Order of two Bloch levels at M in a hexagonal lattice with space group P6₃cm

A particle in the infinite continuum has H = −∇² + V, with

V = −0.2 C₁ − 0.2 C₂ − 0.2 C₃
C₁ = cos x + cos y + cos(x − y)
C₂ = [cos x + cos y + cos(x − y)] sin 2z
C₃ = [sin(2x − y) − sin(x − 2y) − sin(x + y)] sin z

The coordinates are the phases bᵢ·r of the cell's reciprocal basis, so ∇² = ∂x² + ∂x∂y + ∂y² + 0.25∂z², with energies in units of ħ²b₁²/2m. Reciprocal vectors G = (h, j, l) have integer entries, and |G|² = h² + hj + j² + 0.25l².

At Bloch vector k = (1/2, 0, 0), sector A is even under (x, y, z) → (−x, −x + y, z) and (x, x − y, z + π). Sector B is even under (x, x − y, z + π), and odd under (−x, −x + y, z). Bound their lowest levels, E_A and E_B, and Δ = E_B − E_A.

Bounds are rounded outwards (lower ones down, upper ones up), and each term in a sum's upper bound is rounded up. Percentages and bounds on Δ come from the printed numbers.

Term by term V ≥ −(0.2×3 + 0.2×3 + 0.2×3) = −1.8, and subdividing the cell proves V ≥ v = −1.21.

Sector A has symmetrized waves of kinetic energy 0.25, 0.75, 1, …, of which eleven are needed.

function | kinetic energy t | mean square
f₁ = cos(x/2) | 0.25 | 1/2
f₂ = cos(x/2 − y) | 0.75 | 1/2
f₃ = cos(x/2) sin 2z | 1.25 | 1/4
f₄ = cos(3x/2 − y) + cos(x/2 + y) | 1.75 | 1
f₅ = cos(x/2 − y) sin 2z | 1.75 | 1/4
f₆ = sin(3x/2 − y) sin z − sin(x/2 + y) sin z | 2 | 1/2
f₇ = cos(3x/2) | 2.25 | 1/2
f₈ = cos(3x/2 − y) sin 2z + cos(x/2 + y) sin 2z | 2.75 | 1/2
f₉ = cos(3x/2) sin 2z | 3.25 | 1/4
f₁₀ = sin(3x/2 − 2y) sin z + sin(x/2 − 2y) sin z | 3.5 | 1/2
f₁₁ = sin(5x/2 − y) sin z − sin(3x/2 + y) sin z | 5 | 1/2

C₁f₁ = (1/2) f₁ + f₂ + (1/2) f₄ + (1/2) f₇
C₂f₁ = (1/2) f₃ + f₅ + (1/2) f₈ + (1/2) f₉
C₃f₁ = (1/2) f₆ − (1/2) f₁₀ + (1/2) f₁₁
Vf₁ = −0.1 f₁ − 0.2 f₂ − 0.1 f₃ − 0.1 f₄ − 0.2 f₅ − 0.1 f₆ − 0.1 f₇ − 0.1 f₈ − 0.1 f₉ + 0.1 f₁₀ − 0.1 f₁₁

So f₁ has energy θ = 0.25 − 0.1 = 0.15, and squared couplings (after normalization) w₂ = 0.2² = 0.04, w₃ = 0.1²/2 = 0.005, w₄ = 0.1²×2 = 0.02, w₅ = 0.2²/2 = 0.02, w₆ = 0.1² = 0.01, w₇ = 0.1² = 0.01, w₈ = 0.1² = 0.01, w₉ = 0.1²/2 = 0.005, w₁₀ = 0.1² = 0.01 and w₁₁ = 0.1² = 0.01. W = V − v is nonnegative with mean 1.11 in f₁, so Cauchy–Schwarz gives W ≥ |Wf₁⟩⟨Wf₁|/⟨f₁, Wf₁⟩ (Aronszajn). This rank-one term lifts the lowest level of −∇² + v from −0.96 to at least E, for any E between that and the next level, −0.46, at which Σ w/(t + v − E) ≤ 1.11²/(E + 0.96) − 1.11. At E = −0.49 the left side is 0.04/0.03 + 0.005/0.53 + 0.04/1.03 + 0.01/1.28 + 0.01/1.53 + 0.01/2.03 + 0.005/2.53 + 0.01/2.78 + 0.01/4.28 ≤ 1.334 + 0.010 + 0.039 + 0.008 + 0.007 + 0.005 + 0.002 + 0.004 + 0.003 = 1.412 and the right is at least 1.511, so E_A ≥ −0.49. V averages 0 in f₂, so f₁ + u f₂ has energy (0.15 − 0.4 u + 0.75 u²)/(1 + u²), and u = 0.3 gives E_A ≤ 0.09.

Sector B starts at t = 0.25, 1.25, 1.25, …, of which nine are needed.

function | t | mean square
g₁ = sin(x/2) | 0.25 | 1/2
g₂ = sin(x/2) sin 2z | 1.25 | 1/4
g₃ = sin(3x/2 − y) + sin(x/2 + y) | 1.75 | 1
g₄ = cos(3x/2 − y) sin z − cos(x/2 + y) sin z | 2 | 1/2
g₅ = sin(3x/2) | 2.25 | 1/2
g₆ = sin(3x/2 − y) sin 2z + sin(x/2 + y) sin 2z | 2.75 | 1/2
g₇ = sin(3x/2) sin 2z | 3.25 | 1/4
g₈ = cos(3x/2 − 2y) sin z − cos(x/2 − 2y) sin z | 3.5 | 1/2
g₉ = cos(5x/2 − y) sin z − cos(3x/2 + y) sin z | 5 | 1/2

C₁g₁ = −(1/2) g₁ + (1/2) g₃ + (1/2) g₅
C₂g₁ = −(1/2) g₂ + (1/2) g₆ + (1/2) g₇
C₃g₁ = (1/2) g₄ + (1/2) g₈ − (1/2) g₉
Vg₁ = 0.1 g₁ + 0.1 g₂ − 0.1 g₃ − 0.1 g₄ − 0.1 g₅ − 0.1 g₆ − 0.1 g₇ − 0.1 g₈ + 0.1 g₉

Here θ = 0.25 + 0.1 = 0.35, and w₂ = 0.1²/2 = 0.005, w₃ = 0.1²×2 = 0.02, w₄ = 0.1² = 0.01, w₅ = 0.1² = 0.01, w₆ = 0.1² = 0.01, w₇ = 0.1²/2 = 0.005, w₈ = 0.1² = 0.01 and w₉ = 0.1² = 0.01. Now W has mean 1.31, and E = 0.02 lies between −0.96 and 0.04. The sum is 0.005/0.02 + 0.02/0.52 + 0.01/0.77 + 0.01/1.02 + 0.01/1.52 + 0.005/2.02 + 0.01/2.27 + 0.01/3.77 ≤ 0.250 + 0.039 + 0.013 + 0.010 + 0.007 + 0.003 + 0.005 + 0.003 = 0.330, against 1.31²/0.98 − 1.31 ≥ 0.441, so E_B ≥ 0.02. V averages 0 in g₃, so g₁ + u g₃ has energy (0.35 − 0.4 u + 3.5 u²)/(1 + 2 u²), and u = 0.071 gives E_B ≤ 0.34.

So far −0.07 ≤ Δ ≤ 0.83, which leaves the order open. Now let P project on a sector's n functions of least kinetic energy, listed above or not. Ritz's upper bound ignores the rest. Schur's lower bound keeps the couplings to them, but lowers V to −1.21 among them. Aronszajn's lowers W = V + 1.21 ≥ 0 to WP(PWP)⁻¹PW, and also bounds the second level, which Temple's inequality needs.

sector | n | Ritz (upper) | Schur | Aronszajn | Temple | (upper − best lower)/splitting | time
A | 1 | 0.15 | −0.53 | −0.49 | no bound | 216% | 4 ms
A | 4 | 0.09 | −0.12 | −0.09 | no bound | 61% | 4 ms
A | 9 | 0.041 | −0.012 | −0.007 | −0.091 | 16% | 5 ms
A | 21 | 0.0147 | 0.0096 | 0.0098 | −0.0120 | 1.7% | 7 ms
A | 47 | 0.01100 | 0.01072 | 0.01072 | 0.00853 | 0.095% | 12 ms
A | 105 | 0.0107662 | 0.0107601 | 0.0107601 | 0.0106725 | 0.0021% | 30 ms
A | 234 | 0.01076066 | 0.01076065 | 0.01076065 | 0.01076051 | 3.4×10⁻⁶% | 0.1 s
B | 1 | 0.35 | 0.02 | 0.02 | no bound | 111% | 4 ms
B | 3 | 0.346 | 0.235 | 0.245 | 0.067 | 34% | 4 ms
B | 7 | 0.320 | 0.298 | 0.299 | 0.277 | 7.1% | 5 ms
B | 16 | 0.3093 | 0.3061 | 0.3061 | 0.2977 | 1.1% | 6 ms
B | 37 | 0.307011 | 0.306909 | 0.306910 | 0.306279 | 0.034% | 9 ms
B | 83 | 0.3069281 | 0.3069239 | 0.3069239 | 0.3068815 | 0.0014% | 21 ms

Hence 0.29616324 ≤ Δ ≤ 0.29616745, and A is lower. Among all the levels at this k (uncertified), E_A is band 1 and E_B is band 3.

First-order perturbation theory gives Δ = 0.2. Second order gives 0.15 − 0.04/0.5 − 0.005/1 − 0.04/1.5 − 0.01/1.75 − 0.01/2 − 0.01/2.5 − 0.005/3 − 0.01/3.25 − 0.01/4.75 ≈ 0.0168 for A, which is provably too high, by about 2.0% of |Δ|. For B it gives 0.35 − 0.005/1 − 0.02/1.5 − 0.01/1.75 − 0.01/2 − 0.01/2.5 − 0.005/3 − 0.01/3.25 − 0.01/4.75 ≈ 0.3101, which is provably too high, by about 1.1% of |Δ|.

Against E_A ≈ 0.0108, at n = 9 the Ritz value, 0.0404, is 0.0296 too high and the Schur bound, −0.0114, is 0.0222 too low. The omitted part of the state has mean kinetic energy 2.8 and mean potential −0.2 (uncertified), where the bound assumes −1.21. Giving every omitted function the least of their kinetic energies, 2, makes the Schur bound −0.0583, which multiplies its error by 3.1. Using the floor −1.8 instead makes the Schur bound −0.0619, which multiplies its error by 3.3.